The order of levels in a three-term power-law potential in three dimensions

(a) A particle in three dimensions has H = −∇² + V with V = 9r³ + r²/4 + 2/r (ħ²/2m = 1). Let E(n, ℓ) be the level with n radial nodes and angular momentum ℓ ≥ 0. Place E(1, 0) among the nodeless levels E(0, ℓ).
(b) As in (a), with V = 9r³ + r²/4 + 4/r.

Bounds are rounded outwards (lower ones down, upper ones up). Percentages come from the rounded numbers as printed.

(a) Sector ℓ = 0. Here ∇²ψ = ψ″ + 2ψ′/r, with weight r². The harmonic potential V₀ = 49r²/4 has levels eₙ = (7/2)(4n + 3). Since
  r(V − V₀ + 9/8) = 9r⁴ − 12r³ + 9r/8 + 2 = r(r − 1)²(9r + 6) + 3(r − 13/16)² + 5/256 ≥ 0
min–max gives E(1, 0) ≥ 49/2 − 9/8 = 187/8.

Take φ = r² e^(−5r) and the orthogonal χ = (r − 7/10)φ. Matrix elements are taken as (g, Hh) = ∫(g′h′ + Vgh). Averaging over the normalized φ², ⟨rⁿ⁺¹⟩/⟨rⁿ⟩ = (n + 7)/10, so ⟨1/r²⟩ = 10/3, ⟨1/r⟩ = 5/3, ⟨r⟩ = 7/10, ⟨r²⟩ = 14/25, ⟨r³⟩ = 63/125, ⟨r⁴⟩ = 63/125 and ⟨r⁵⟩ = 693/1250. Then
  (φ, Hφ) = ⟨9r³ + r²/4 + 25 − 18/r + 4/r²⟩ = 567/125 + 7/50 + 25 − 30 + 40/3 = 9757/750
  (φ, Hχ) = ⟨9r⁴ − 121r³/20 − 7r²/40 + 25r − 81/2 + 93/(5r) − 14/(5r²)⟩ = 567/125 − 7623/2500 − 49/500 + 35/2 − 81/2 + 31 − 28/3 = 104/1875
  (χ, Hχ) = ⟨9r⁵ − 247r⁴/20 + 203r³/50 + 10049r²/400 − 63r + 1069/20 − 861/(50r) + 49/(25r²)⟩ = 6237/1250 − 15561/2500 + 12789/6250 + 70343/5000 − 441/10 + 1069/20 − 287/10 + 98/15 = 154753/75000
  ‖χ‖² = ⟨r² − 7r/5 + 49/100⟩ = 14/25 − 49/50 + 49/100 = 7/100
The Ritz values solve (E − 9757/750)(E − 154753/5250) = 43264/984375, so E(0, 0) ≤ 55763/2625 − √((14409/1750)² + 43264/984375) < 13.01 and E(1, 0) ≤ 55763/2625 + √((14409/1750)² + 43264/984375) < 29.48.

Sector ℓ = 1, where ψ = rf(r) times a harmonic and the weight is r⁴. The state f = e^(−a²r²/2) has ⟨rⁿ⁺²⟩/⟨rⁿ⟩ = (n + 5)/(2a²) and ⟨r⟩ = 8/(3√π·a), and kinetic energy 5a²/2. So ⟨H⟩ = 5a²/2 + 72/(√π·a³) + 5/(8a²) + 8a/(3√π), which has a minimum near a = 1.84, and a = 9/5 gives E(0, 1) ≤ 81/10 + 1000/(81√π) + 125/648 + 24/(5√π) < 17.97.

Sector ℓ = 3, where ψ = r³f(r) times a harmonic and the weight is r⁸. Here H ≥ inf U with U = V + div W − W² and div W = W′ + 8W/r. For W = 4r,
  div W = 36 and W² = 16r²
  U = 9r³ − 63r²/4 + 36 + 2/r
  r(U − 61/2) = 9r⁴ − 63r³/4 + 11r/2 + 2 = 9(r² − 7r/8 − 2/5)² + (2/7)(r − 7/5)² + 53r²/2240 ≥ 0
so E(0, 3) ≥ 61/2 = 30.5.

So E(0, 1) < E(1, 0) < E(0, 3), with 23.37 ≤ E(1, 0) ≤ 29.48, a width of 42% of its numerical height above E(0, 0). These bounds don't place E(0, 2). Numerically (uncertified), E(1, 0) ≈ 26.802, E(0, 0) ≈ 12.222, E(0, 1) ≈ 17.844, E(0, 2) ≈ 24.561 and E(0, 3) ≈ 31.865.

(b) Sector ℓ = 0. Here ∇²ψ = ψ″ + 2ψ′/r, with weight r². The harmonic potential V₀ = 9r² has levels eₙ = 3(4n + 3). Since
  r(V − V₀ − 23/6) = 9r⁴ − 35r³/4 − 23r/6 + 4 = 9(r² − 35r/72 − 1/3)² + (243/64)(r − 8/9)² + 11r²/144 ≥ 0
min–max gives E(1, 0) ≥ 21 + 23/6 = 149/6.

Take φ = r³ e^(−6r) and the orthogonal χ = (r − 3/4)φ. Averaging over the normalized φ², ⟨rⁿ⁺¹⟩/⟨rⁿ⟩ = (n + 9)/12, so ⟨1/r²⟩ = 18/7, ⟨1/r⟩ = 3/2, ⟨r⟩ = 3/4, ⟨r²⟩ = 5/8, ⟨r³⟩ = 55/96, ⟨r⁴⟩ = 55/96 and ⟨r⁵⟩ = 715/1152. Then
  (φ, Hφ) = ⟨9r³ + r²/4 + 36 − 32/r + 9/r²⟩ = 165/32 + 5/32 + 36 − 48 + 162/7 = 1843/112
  (φ, Hχ) = ⟨9r⁴ − 13r³/2 − 3r²/16 + 36r − 65 + 36/r − 27/(4r²)⟩ = 165/32 − 715/192 − 15/128 + 27 − 65 + 54 − 243/14 = −113/2688
  (χ, Hχ) = ⟨9r⁵ − 53r⁴/4 + 75r³/16 + 2313r²/64 − 98r + 373/4 − 36/r + 81/(16r²)⟩ = 715/128 − 2915/384 + 1375/512 + 11565/512 − 147/2 + 373/4 − 54 + 729/56 = 5473/2688
  ‖χ‖² = ⟨r² − 3r/2 + 9/16⟩ = 5/8 − 9/8 + 9/16 = 1/16
The Ritz values solve (E − 1843/112)(E − 5473/168) = 12769/451584, so E(0, 0) ≤ 16475/672 − √((5417/672)² + 12769/451584) < 16.454 and E(1, 0) ≤ 16475/672 + √((5417/672)² + 12769/451584) < 32.580.

Sector ℓ = 1, where ψ = rf(r) times a harmonic and the weight is r⁴. The state f = e^(−a²r²/2) has ⟨rⁿ⁺²⟩/⟨rⁿ⟩ = (n + 5)/(2a²) and ⟨r⟩ = 8/(3√π·a), and kinetic energy 5a²/2. So ⟨H⟩ = 5a²/2 + 72/(√π·a³) + 5/(8a²) + 16a/(3√π), which has a minimum near a = 1.79, and a = 7/4 gives E(0, 1) ≤ 245/32 + 4608/(343√π) + 10/49 + 28/(3√π) < 20.706.

Sector ℓ = 3, where ψ = r³f(r) times a harmonic and the weight is r⁸. Here H ≥ inf U with U = V + div W − W² and div W = W′ + 8W/r. For W = 15r/4,
  div W = 135/4 and W² = 225r²/16
  U = 9r³ − 221r²/16 + 135/4 + 4/r
  r(U − 261/8) = 9r⁴ − 221r³/16 + 9r/8 + 4 = 9(r² − 221r/288 − 2/5)² + (121/64)(r − 64/55)² + 451r²/46080 ≥ 0
so E(0, 3) ≥ 261/8 = 32.625.

So E(0, 1) < E(1, 0) < E(0, 3), with 24.833 ≤ E(1, 0) ≤ 32.580, a width of 53% of its numerical height above E(0, 0). These bounds don't place E(0, 2). Numerically (uncertified), E(1, 0) ≈ 30.2120, E(0, 0) ≈ 15.6226, E(0, 1) ≈ 20.4935, E(0, 2) ≈ 26.8097 and E(0, 3) ≈ 33.8612.